A two-dimensional exciton moving across a magnetic field

An electron and a hole with mass ratio m_h/m_e = 4 have pseudomomentum K = 0.5 across a field B = 1, which puts their guiding centres K/B = 0.5 apart. In units with reduced mass and Coulomb coupling 1, their relative motion has H = ½(p + A)² + 0.08(x − 0.5)² + 0.08y² − 1/r, with A = (−0.3y, 0.3x). Enclose E, the lowest level, in the 2D continuum.

Bounds, including intermediate ones, are rounded outwards (lower ones down, upper ones up), and each ε up to which W ≥ 0 is proved is rounded down. Gaps and percentages come from the printed numbers.

Expanded, H = H₀ − 1/r with H₀ = ½p² + 0.125r² − 0.08x + 0.3L_z + 0.02. Its normal modes have Ω⁴ − 0.68Ω² + 0.0256 = 0, or Ω = 0.2 and 0.8. So its spectrum starts at E₀ = 0.5.

By the diamagnetic inequality, 0.495(p + A)² − 1/r ≥ −2/0.99. The rest of H is at least 0.040, so E ≥ −1.981. Giving 0.3p² to the attraction puts its level n = 1/2 at −2/0.6. Then H₀ − 0.3p² has Ω⁴ − 0.38Ω² + 0.0001 = 0, or Ω = 0.01623 and 0.6162; and a classical minimum of −0.108, so it's at least 0.208. Together, E ≥ −3.126. From above, the trial function e^(−λr) with n, m = 1/2, 0 has ⟨H⟩ = 0.5λ² − 2λ + 0.02 + 0.1875/λ², and λ = 2 gives E ≤ −1.933.

To prove E ≥ ε, show that H − ε has no negative eigenvalue. For a share t of the kinetic energy, write H − ε = [t(p² + λ²)/2 − 1/r] + W. The bracket is diagonal in the Sturmians, which are Coulomb functions with the common exponent λ and ⟨1/r⟩ = 1. Its entries are tλn − 1, with n = radial nodes + |m| + ½, so only the first few are negative. If W ≥ 0, then W ≥ WP(PWP)⁻¹PW for any projector P (Aronszajn), and with P on a few Sturmians that leaves a finite matrix. For one function φ, with w = ⟨s, Wφ⟩ on each Sturmian s, the determinant changes sign, so that one negative eigenvalue is lifted, if ⟨φ, Wφ⟩ + Σw²/(tλn − 1) < 0. Sturmians left out of a table have w = 0.

Take t = 0.63, λ = 2 and ε = −1.942. Then H₀ − 0.315p² has Ω⁴ − 0.365Ω² + 6.250e-6 = 0, or Ω = 0.0041381 and 0.60414; and a classical minimum of −0.4536, so it's at least −0.14947. That is at least ε + tλ²/2 = −0.682, so W ≥ 0. For the single Sturmian φ with n, m = 1/2, 0, which L_z annihilates,
  Wφ = [0.37/r − 0.038 + 0.125r² − 0.08x]φ.
The table has each operator's element between s and φ at λ = 1. By scaling, w is their sum with the weights −0.038/2 = −0.019, 0.125/2³ = 0.015625 and −0.08/2² = −0.02, plus 0.37 for s = φ.
s (n, m) | overlap | r² | x | w | tλn − 1 | w²/(tλn − 1)
1/2, 0 | 1/2 | 3/4 | 0 | 0.37222 | −0.37 | −0.37445
3/2, 0 | −1/2 | −9/4 | 0 | −0.025656 | 0.89 | 7.40e-4
3/2, 1 | 0 | 0 | 3√2/8 | −0.010607 | 0.89 | 1.26e-4
3/2, −1 | 0 | 0 | 3√2/8 | −0.010607 | 0.89 | 1.26e-4
5/2, 0 | 0 | 9/4 | 0 | 0.035156 | 2.15 | 5.75e-4
5/2, 1 | 0 | 0 | −√6/8 | 0.0061237 | 2.15 | 1.74e-5
5/2, −1 | 0 | 0 | −√6/8 | 0.0061237 | 2.15 | 1.74e-5
7/2, 0 | 0 | −3/4 | 0 | −0.011719 | 3.41 | 4.03e-5
The last column and ⟨φ, Wφ⟩ = 0.37222 add up to −5.9e-4 < 0. That lifts the bracket's only negative entry, so E ≥ −1.942.

A mixture φ = Σ c·s does better, at t = 0.62, λ = 2.5 and ε = −1.94. Then H₀ − 0.31p² has Ω⁴ − 0.37Ω² + 2.500e-5 = 0, or Ω = 0.0082207 and 0.60822; and a classical minimum of −0.2232, so it's at least 0.085020. That covers ε + tλ²/2 = −0.0025. With ⟨X⟩ for ⟨s, Xφ⟩ at λ = 2.5,
  w = ⟨s, Wφ⟩ = 0.95·n·c − 1.165⟨1⟩ + 0.125⟨r²⟩ − 0.08⟨x⟩, as L_z annihilates φ.
s (n, m) | c | ⟨1⟩ | ⟨r²⟩ | ⟨x⟩ | w | tλn − 1 | w²/(tλn − 1)
1/2, 0 | 10 | 2.200 | 0.6240 | 0 | 2.265 | −0.225 | −22.80
3/2, 0 | −1 | −2.600 | −2.064 | 0 | 1.346 | 1.325 | 1.367
3/2, 1 | 0 | 0 | 0 | 1.103 | −0.08824 | 1.325 | 0.0059
3/2, −1 | 0 | 0 | 0 | 1.103 | −0.08824 | 1.325 | 0.0059
5/2, 0 | 0 | 0.4000 | 2.448 | 0 | −0.1600 | 2.875 | 0.0089
5/2, 1 | 0 | 0 | 0 | −0.8328 | 0.06662 | 2.875 | 0.0015
5/2, −1 | 0 | 0 | 0 | −0.8328 | 0.06662 | 2.875 | 0.0015
7/2, 0 | 0 | 0 | −1.200 | 0 | −0.1500 | 4.425 | 0.0051
7/2, 1 | 0 | 0 | 0 | 0.1386 | −0.01109 | 4.425 | 2.8e-5
7/2, −1 | 0 | 0 | 0 | 0.1386 | −0.01109 | 4.425 | 2.8e-5
9/2, 0 | 0 | 0 | 0.1920 | 0 | 0.02400 | 5.975 | 9.6e-5
Here Σ cw = 21.30 and the last column sums to −21.40. Their total is negative, so E ≥ −1.94.

Now P takes all Sturmians with n ≤ N. The upper bound is Rayleigh–Ritz's in the same shells, with its own λ, and both are checked in interval arithmetic.
N | functions | λ | t | lower | upper | gap/binding | seconds, given λ
1/2 | 1 | 2.1 | 0.63 | −1.9386 | −1.9331 | 0.0023 | 0.01
3/2 | 4 | 1.7 | 0.63 | −1.93582 | −1.935518 | 1.2e-4 | 0.01
5/2 | 9 | 2 | 0.63 | −1.935622 | −1.935573 | 2.0e-5 | 0.01
9/2 | 25 | 2 | 0.63 | −1.93559824 | −1.93559775 | 2.0e-7 | 0.01
The binding energy obeys 2.43559775 ≤ E₀ − E ≤ 2.43559824, and relative gaps use its lower end. The earlier lower bounds fall short of the best upper one by 1.9% (diamagnetic inequality), 49% (shared kinetic energy), 0.26% (one-function projection) and 0.18% (mixture).

Perturbation theory from −2 adds 0.066875 at first order, and −0.002426 (|m| = 0) and −0.000525 (|m| = 1) at second order. Its total, −1.936076, is below the best lower bound by 0.020% of the binding energy.

At N = 5/2 and λ = 2, a small t leaves more Sturmians with tλn < 1, and a large t makes W ≥ 0 fail sooner:
t | 1/(tλ) | W ≥ 0 is proved up to ε = | lower
0.06 | 8.33 | 0.364 | none found
0.2 | 2.50 | 0.043 | −1.93594
0.3 | 1.67 | −0.189 | −1.93572
0.63 | 0.794 | −1.410 | −1.935622

The best Ritz function's moments (uncertified), with the first trial's in brackets, are ⟨1/r⟩ ≈ 4.08 (4.00), ⟨x²⟩ ≈ 0.173 (0.188), ⟨y²⟩ ≈ 0.173 (0.188), ⟨x⟩ ≈ 0.0110 (0) and ⟨L_z⟩ ≈ −4.73e-5 (0). The weights of abs(m) = 0, 1 and 2 are 0.99980, 1.9e-4 and 6.2e-8.

Varying K/B, which leaves E₀ the same:
K/B | binding at least | at most
0.05 | 2.4549 | 2.4550
0.3 | 2.4481 | 2.4482
0.5 | 2.4355 | 2.4356
0.65 | 2.4221 | 2.4222

The lowest level of H + gx is concave in g, and its slope is the mean ⟨x⟩. So the chords between lower bounds at ±g and E ≤ −1.93559775 enclose that mean.
g | lower at g | lower at −g | mean ≥ | ≤
0.02 | −1.93540637 | −1.93584515 | 0.0095 | 0.0124
0.002 | −1.93557658 | −1.93562045 | 0.01058 | 0.01135
0.0002 | −1.93559605 | −1.93560044 | 0.0085 | 0.0135
The exciton's velocity is dE/dK = 0.16·(0.5 − ⟨x⟩), so 0.07818 ≤ dE/dK ≤ 0.07831, against 0.08 without the field.